Building Bazley's bound for ¹Σg⁺, ³Σu⁺ and ¹Σu⁺ in He₂H₂⁴⁺ (line with spacings R, 3R/2 and R, R = 1.5 bohr)

Two electrons move in the continuum around fixed nuclei: H(1), He(1), He(2) and H(2) lie on a line in that order, with spacings R, 3R/2 and R, where R = 1.5. In atomic units Ĥ = h₁ + h₂ + 1/r₁₂, with h = −∇²/2 − 1/r_H(1) − 2/r_He(1) − 2/r_He(2) − 1/r_H(2). Energies omit the nuclear repulsion, 2·2/1.5 + 4/2.25 + 2·2/3.75 + 1/5.25 ≈ 5.702. The point group is D∞h, of whose rotations about the z axis only multiples of 45° are used to sort the states. In each of the sectors ¹Σg⁺ (totally symmetric), ³Σu⁺ (transforming like z) and ¹Σu⁺, the levels are E₀ ≤ E₁ ≤ …, with each multiplet counted once. Which configurations carry the lower bound on E₀?

Bounds are rounded outwards (lower ones down, upper ones up). Gaps and percentages come from the printed numbers.

The states of h below −0.97 are counted by the eigenvalues above 1 of its Birman–Schwinger kernel. Expanding that in 2024 Sturmians, with a bound on the rest, shows that eigenvalue number 24 is at most 0.964, so there are only 23: 5×σg + 4×σu + 3×πu + 2×πg + δg + δu. Gaussian orbitals |i⟩ approximate those, and 2×σg + δg + 2×πu + 3×σu + πg more, marked °, allow for correlation. Bounds on their residuals prove h ≥ Σ eᵢ|i⟩⟨i| − 0.97(1 − P), where P projects on all 36. These are the main ones used below, with their radius about the centre of charge, their mean inverse distance from each kind of centre (which shows where they sit) and their e:

orbital | √⟨r²⟩ | ⟨1/r_H(1)⟩ | ⟨1/r_He(1)⟩ | e
1σg | 1.36 | 0.46 | 1.21 | −3.925
1σu | 1.49 | 0.49 | 1.26 | −3.709
2σg | 2.35 | 0.69 | 0.57 | −2.323
2σu | 2.75 | 0.74 | 0.57 | −2.099
1πu | 2.0 | 0.37 | 0.57 | −2.058
3σg | 2.4 | 0.36 | 0.62 | −1.808
4σg | 3.1 | 0.43 | 0.48 | −1.317
5σg | 4.5 | 0.30 | 0.32 | −1.077
4σu | 4.6 | 0.32 | 0.32 | −1.058
6σg° | 3.1 | 0.64 | 0.51 | −0.809
7σg° | 2.8 | 0.42 | 1.19 | −0.387
6σu° | 3.1 | 0.45 | 0.99 | −0.327

Without repulsion a configuration has its bare energy, the sum of its e. A state with an electron outside P is only known to lie above −3.925 − 0.97 = −4.895, a ceiling on every bound from these orbitals. Bazley's projection restores part of the repulsion: by Cauchy–Schwarz, 1/r₁₂ is at least the operator that is (Q r₁₂ Q)⁻¹ on a set Q of configurations and 0 elsewhere, so that replacement lowers every level. A bound is set either by an eigenvalue of the matrix inside Q or by something left outside. Q starts from the lowest configuration. Each later step adds the lowest one outside if that holds the bound down, and otherwise the one that gains most at that step. The first few give a certificate: with their bare energies D on a diagonal and a rounded matrix M ≥ Q r₁₂ Q, completing squares in D + M⁻¹ − x leaves as many negative ones as there are eigenvalues below x. That is done with the exact M⁻¹ and shown rounded, without terms under 0.0005, and rounding M and x can leave it a little below the table's row for the same configurations. The conclusions use each table's last row, and not these short certificates.

¹Σg⁺ has 7·8/2 (σg⊗σg) + 7·8/2 (σu⊗σu) + 5·6/2 (πu⊗πu) + 3·4/2 (πg⊗πg) + 2·3/2 (δg⊗δg) + 1·2/2 (δu⊗δu) = 81 configurations. From above, 256 correlated Gaussians give −7.2549, which leaves 0.5951 to recover from bare (1σg)².

added to Q | its bare energy | bound set by | E₀ ≥ | recovered
(1σg)² | −3.925 − 3.925 = −7.850 | (1σu)² | −7.418 | 72.6%
(1σu)² | −3.709 − 3.709 = −7.418 | Q's matrix | −7.292 | 93.8%
1σg 2σg | −3.925 − 2.323 = −6.248 | Q's matrix | −7.281 | 95.6%
1σg 4σg | −3.925 − 1.317 = −5.242 | Q's matrix | −7.278 | 96.1%
1σg 6σg° | −3.925 − 0.809 = −4.734 | Q's matrix | −7.276 | 96.5%
(1πu)² | −2.058 − 2.058 = −4.116 | Q's matrix | −7.275 | 96.6%
1σg 3σg | −3.925 − 1.808 = −5.733 | Q's matrix | −7.273 | 97.0%
all 81 |  | Q's matrix | −7.265 | 98.3%

For the first three, with x = −7.281:

rows of M | rows of M⁻¹, to four decimals | diagonal of D + M⁻¹ − x
1.710  −0.704  0.343 | 0.7014  0.2553  −0.0575 | 0.1324
−0.704  1.843  −0.406 | 0.2553  0.6567  0.0752 | 0.5197
0.343  −0.406  2.382 | −0.0575  0.0752  0.4409 | 1.4739

The quadratic form is about 1.474(v₃ − 0.039v₁ + 0.051v₂)² + 0.516(v₂ + 0.501v₁)² + 0.0009v₁². Outside Q nothing is below 1σu 2σu at −5.808, so E₀ ≥ −7.281.

³Σu⁺ has 7·7 (σg⊗σu) + 5·3 (πu⊗πg) + 2·1 (δg⊗δu) = 66 configurations. From above, 256 correlated Gaussians give −7.2024, which leaves 0.4316 to recover from bare 1σg 1σu.

added to Q | its bare energy | bound set by | E₀ ≥ | recovered
1σg 1σu | −3.925 − 3.709 = −7.634 | Q's matrix | −7.232 | 93.1%
1σu 2σg | −3.709 − 2.323 = −6.032 | Q's matrix | −7.220 | 95.9%
1σu 4σg | −3.709 − 1.317 = −5.026 | Q's matrix | −7.217 | 96.6%
1σg 2σu | −3.925 − 2.099 = −6.024 | Q's matrix | −7.214 | 97.3%
1σu 6σg° | −3.709 − 0.809 = −4.518 | Q's matrix | −7.212 | 97.8%
1σg 6σu° | −3.925 − 0.327 = −4.252 | Q's matrix | −7.211 | 98.0%
1σg 4σu | −3.925 − 1.058 = −4.983 | Q's matrix | −7.210 | 98.2%
all 66 |  | Q's matrix | −7.207 | 98.9%

For the first three, with x = −7.22:

rows of M | rows of M⁻¹, to four decimals | diagonal of D + M⁻¹ − x
2.50  −0.50  −0.18 | 0.4197  0.0853  0.0363 | 0.0057
−0.50  2.65  −0.45 | 0.0853  0.4041  0.0628 | 1.5921
−0.18  −0.45  3.14 | 0.0363  0.0628  0.3296 | 2.5236

The quadratic form is about 2.524(v₃ + 0.014v₁ + 0.025v₂)² + 1.591(v₂ + 0.053v₁)² + 0.0007v₁². Outside Q nothing is below 1σg 2σu at −6.024, so E₀ ≥ −7.22, against the table's −7.217.

¹Σu⁺ has 7·7 (σg⊗σu) + 5·3 (πu⊗πg) + 2·1 (δg⊗δu) = 66 configurations. From above, 256 correlated Gaussians give −6.5133, which leaves 1.1207 to recover from bare 1σg 1σu.

added to Q | its bare energy | bound set by | E₀ ≥ | recovered
1σg 1σu | −3.925 − 3.709 = −7.634 | Q's matrix | −6.707 | 82.7%
1σu 3σg | −3.709 − 1.808 = −5.517 | Q's matrix | −6.688 | 84.4%
1σg 2σu | −3.925 − 2.099 = −6.024 | Q's matrix | −6.668 | 86.2%
1σu 7σg° | −3.709 − 0.387 = −4.096 | Q's matrix | −6.662 | 86.7%
1σg 6σu° | −3.925 − 0.327 = −4.252 | Q's matrix | −6.655 | 87.4%
1σu 5σg | −3.709 − 1.077 = −4.786 | Q's matrix | −6.649 | 87.9%
1σg 4σu | −3.925 − 1.058 = −4.983 | Q's matrix | −6.641 | 88.6%
all 66 |  | Q's matrix | −6.585 | 93.6%

For the first three, with x = −6.67:

rows of M | rows of M⁻¹, to four decimals | diagonal of D + M⁻¹ − x
1.079  −0.271  −0.274 | 0.9860  0.1203  0.1142 | 0.0220
−0.271  2.585  −0.384 | 0.1203  0.4097  0.0687 | 1.5627
−0.274  −0.384  2.770 | 0.1142  0.0687  0.3818 | 1.0278

The quadratic form is about 1.563(v₂ + 0.077v₁ + 0.044v₃)² + 1.025(v₃ + 0.106v₁)² + 0.0012v₁². Outside Q nothing is below 1σu 2σg at −6.032, so E₀ ≥ −6.67, against the table's −6.668.

Taking out of the full Q every configuration with an orbital of one symmetry lowers the bounds by:

orbitals | ¹Σg⁺ | ³Σu⁺ | ¹Σu⁺
σg | 0.585 (to bare (1σg)²) | 0.427 (to bare 1σg 1σu) | 1.049 (to bare 1σg 1σu)
σu | 0.153 (to bare (1σu)²) | 0.427 (to bare 1σg 1σu) | 1.049 (to bare 1σg 1σu)
πu | 0.004 | 0.002 | 0.023
πg | under 0.001 | 0.002 | 0.023
δg | under 0.001 | under 0.001 | under 0.001
δu | under 0.001 | under 0.001 | under 0.001

The full bounds took 43 s. In the vector that attains each (uncertified), the slack comes from the projected repulsion and from replacing h by e. Those two parts reach from the unrounded bound up to that vector's own true energy, and so need not add up to the gap to the Gaussians' upper bound. That gap is also given relative to the ionization energy (the ion's ground energy, from a separate trial function, less this level's upper bound: −3.924 + 7.254 = 3.330 for ¹Σg⁺, −3.924 + 7.202 = 3.278 for ³Σu⁺, −3.924 + 6.513 = 2.589 for ¹Σu⁺).

sector | leading weights | true − projected repulsion | ⟨h₁ + h₂⟩ − bare | gap
¹Σg⁺ | (1σg)² 0.764, (1σu)² 0.229, 1σg 2σg 0.0043 | 0.4852 − 0.4762 = 0.0090 | 0.0021 | 0.0101 (0.30%)
³Σu⁺ | 1σg 1σu 0.995, 1σu 2σg 0.0029, 1σg 2σu 0.00092 | 0.4222 − 0.4192 = 0.0030 | 0.0019 | 0.0046 (0.14%)
¹Σu⁺ | 1σg 1σu 0.959, 1σg 2σu 0.020, 1σu 3σg 0.011 | 1.0470 − 0.9655 = 0.0815 | 0.0050 | 0.0717 (2.8%)